Bounds on the spin states of two spin-1/2 ions joined by two ligands at 100°

The cluster has six orbitals and 10 electrons, with model parameters in eV:
- ions A and B: orbital d₁ at ε = −2; U = 5
- ligands L and M: orbitals x and y at ε = −6; U = 4, J = 1.2
Each atom has Σ εᵢnᵢ + U Σ nᵢ↑nᵢ↓, plus Kanamori's (U − 5J/2)nᵢnⱼ − 2J Sᵢ·Sⱼ + J(c†ᵢ↑c†ᵢ↓cⱼ↓cⱼ↑ + h.c.) for each pair of its orbitals. The hopping −t Σσ (c†ᵢσ cⱼσ + h.c.) has t = 0.92 for A(d₁)–L(x) and A(d₁)–M(x); t = −0.92 for B(d₁)–L(x) and B(d₁)–M(x); t = 0.77 for A(d₁)–L(y), B(d₁)–L(y), A(d₁)–M(y) and B(d₁)–M(y).

E(S) is this finite model's lowest energy with total spin S, measured from −28 eV, the rounded minimum without hopping. Which spin is lowest, and how much of the Hilbert space does a proof need?

Bounds are rounded outwards (lower ones down, upper ones up, after a tiny safety margin that can shift even round values). Differences and percentages come from the printed numbers.

Write n(s) for an atom with n electrons and spin s. The atomic multiplets used below are
- A and B: 0(0) at 0; 1(1/2) at −2; 2(0) at 1
- L and M: 2(1) at −11.6; 2(0) at −9.2 and −6.8; 3(1/2) at −12; 4(0) at −12

Sort the states of spin S into classes by the multiplet on each atom, merging classes that differ by a symmetry of the bond pattern. If a state's parts have lengths xₖ, then ⟨H⟩ ≥ Σ fₖxₖ² − 2Σ τₖₗxₖxₗ, where fₖ is class k's atomic energy and τₖₗ, for l < k, is the norm of the hopping between two classes. So this comparison matrix's lowest eigenvalue bounds E(S) from below. The matrix has six classes for S = 0 and four classes for S = 1.

class | A L M B | f | τ to earlier rows, S = 0 | τ to earlier rows, S = 1 | x² at the bound, S = 0 | true weight
1 | 1(1/2) 4(0) 4(0) 1(1/2) | 0 | – | – | 0.578 | 0.694
2 | 2(0) 4(0) 3(1/2) 1(1/2) | 3 | 2.40 to 1 | 2.40 to 1 | 0.346 | 0.280
3 | 2(0) 4(0) 4(0) 0(0) | 5 | 2.40 to 2 | no such state | 0.042 | 0.003
4 | 2(0) 3(1/2) 3(1/2) 2(0) | 6 | 1.84 to 2 | 1.84 to 2 | 0.019 | 0.015
5 | 2(0) 4(0) 2(1) 2(0) | 6.4 | no such state | 1.70 to 2 | – | –
6 | 2(0) 4(0) 2(0) 2(0) | 8.8 | 1.70 to 2 | no such state | 0.009 | 0.008
7 | 2(0) 4(0) 2(0) 2(0) | 11.2 | 1.70 to 2 | no such state | 0.006 | 0.0003

With their entries unrounded, the matrices' lowest eigenvalues are at least −1.85851 and −1.54284. Next, keep all states below a cut in f. Alone they give an upper bound. Keeping their coupling to the rest, whose own block is replaced by floors from its comparison matrix, gives a lower bound. For S = 0 the cuts keep 1, 11 and 19 of 21 states. The last row is a verified diagonalization, and the others took 0.06 s in all.

method | E(0) | E(1)
classes by charge alone | ≥ −1.79952 | ≥ −1.54284
classes by multiplet | ≥ −1.85851 | ≥ −1.54284
cut at 1 eV | [−1.859, 0.001] | [−1.543, 0.001]
cut at 6 eV | [−1.520, −1.338] | [−1.519, −1.329]
cut at 10 eV | [−1.51928, −1.51533] | [−1.51846, −1.51845]
all states | [−1.519280, −1.519279] | [−1.518456, −1.518455]

For S = 0 the multiplet bound misses the last row's upper end by 0.339231 eV, or 22% of |E(0)|, which measures the gain from hopping. Making the true state's couplings between classes all negative changes nothing, so the slack comes from its parts not attaining the norms and floors. Finer classes needn't help: for S = 0, splitting the charge classes by multiplet lowers the bound. The ground state is a singlet, and the triplet is 0.823 to 0.825 meV higher. Given its upper bound, the rows down to the cut at 6 eV already exclude the other spin shown.

With every hopping scaled, the bound by multiplet and a numerical eigenvector give these brackets.

factor | E(0) | E(1) | width/|E(0)|
0.25 | [−0.1208, −0.1174] | [−0.11777, −0.11750] | 2.9%
0.5 | [−0.488, −0.444] | [−0.4482, −0.4449] | 9.9%
1.5 | [−3.713, −2.904] | [−2.945, −2.884] | 28%
2 | [−5.760, −4.447] | [−4.485, −4.382] | 30%